Onsager's bound for 110 ions in a round harmonic trap

110 classical point ions move in three dimensions: 30 of kind A (charge q = 3, stiffness s = 1), 40 of kind B (charge q = 1, stiffness s = 4) and 40 of kind C (charge q = 3, stiffness s = 8). A pair at distance r has the energy qq′/r, and the trap gives each particle qsρ²/2, where ρ is its distance from the centre. Enclose the lowest energy E₀.

Bounds are rounded outwards (lower ones down, upper ones up). Percentage gaps come from the printed bounds.

Onsager's idea is to smear each charge over a ball of radius a. By Newton's theorem that can only lower the repulsions, and it adds the self-energy 3q²/(5a). The result is a charged fluid, whose energy is convex in its density, so it can't lie below the fluid's equilibrium.

The fluid. A layer that encloses the charge y balances at ρ³ = y/s, and adds (3/2)(sy²)^(1/3) per unit charge, whose integral is 0.9(sy⁵)^(1/3). Stiffer kinds lie inside, with empty gaps between them.
kind | y | ρ | energy
C | 0 to 120 | 0 to 2.466 | 5255.0
B | 120 to 160 | 3.107 to 3.42 | 2566.0
A | 160 to 250 | 5.429 to 6.3 | 4685.1
The total is 12506.1.

Smearing also raises a particle's trap energy by (3/10)qsa². The two costs are least at a³ = q/s, when the ball has the fluid's density, and then total 0.9q²/a. The table uses the unrounded a.
kind | a | cost each | cost in all
A | 1.4422 | 5.61623 | 168.5
B | 0.63 | 1.42866 | 57.1
C | 0.7211 | 11.23245 | 449.3
Subtracting 674.9 gives E₀ ≥ 11831.2.

The best of 123 numerical descents gives 11831.2 ≤ E₀ ≤ 11893.1. Its particles lie at these ρ:
kind | fluid | crystal | 2a | median distance to the nearest particle of any kind
A | 5.43–6.30 | 30 at 5.80–5.81 | 2.88 | 2.94
B | 3.11–3.42 | 40 at 3.23–3.25 | 1.26 | 1.53
C | 0.00–2.47 | 6 at 0.86–0.87, 34 at 1.88–2.02 | 1.44 | 1.17

Overlapping balls account for 2.1% of the gap (uncertified, from unrounded values): 128 CC pairs within 1.44, the closest at 1.11. The rest is the smeared crystal's energy above the fluid's. Relative to the correlation energy, 613.0, by which the crystal undercuts the 12506.1 of the fluid, the gap is 10%. Other shapes, each at its best size, do no better:
smearing | lower bound | gap
hollow spheres | 11797.5 | 16%
Gaussian clouds | 11808.3 | 14%
balls of one radius, 0.821 | 11771 | 20%

By the virial theorem the trap holds a third of E₀, so in any ground state its energy is between 3943.7 and 3964.4.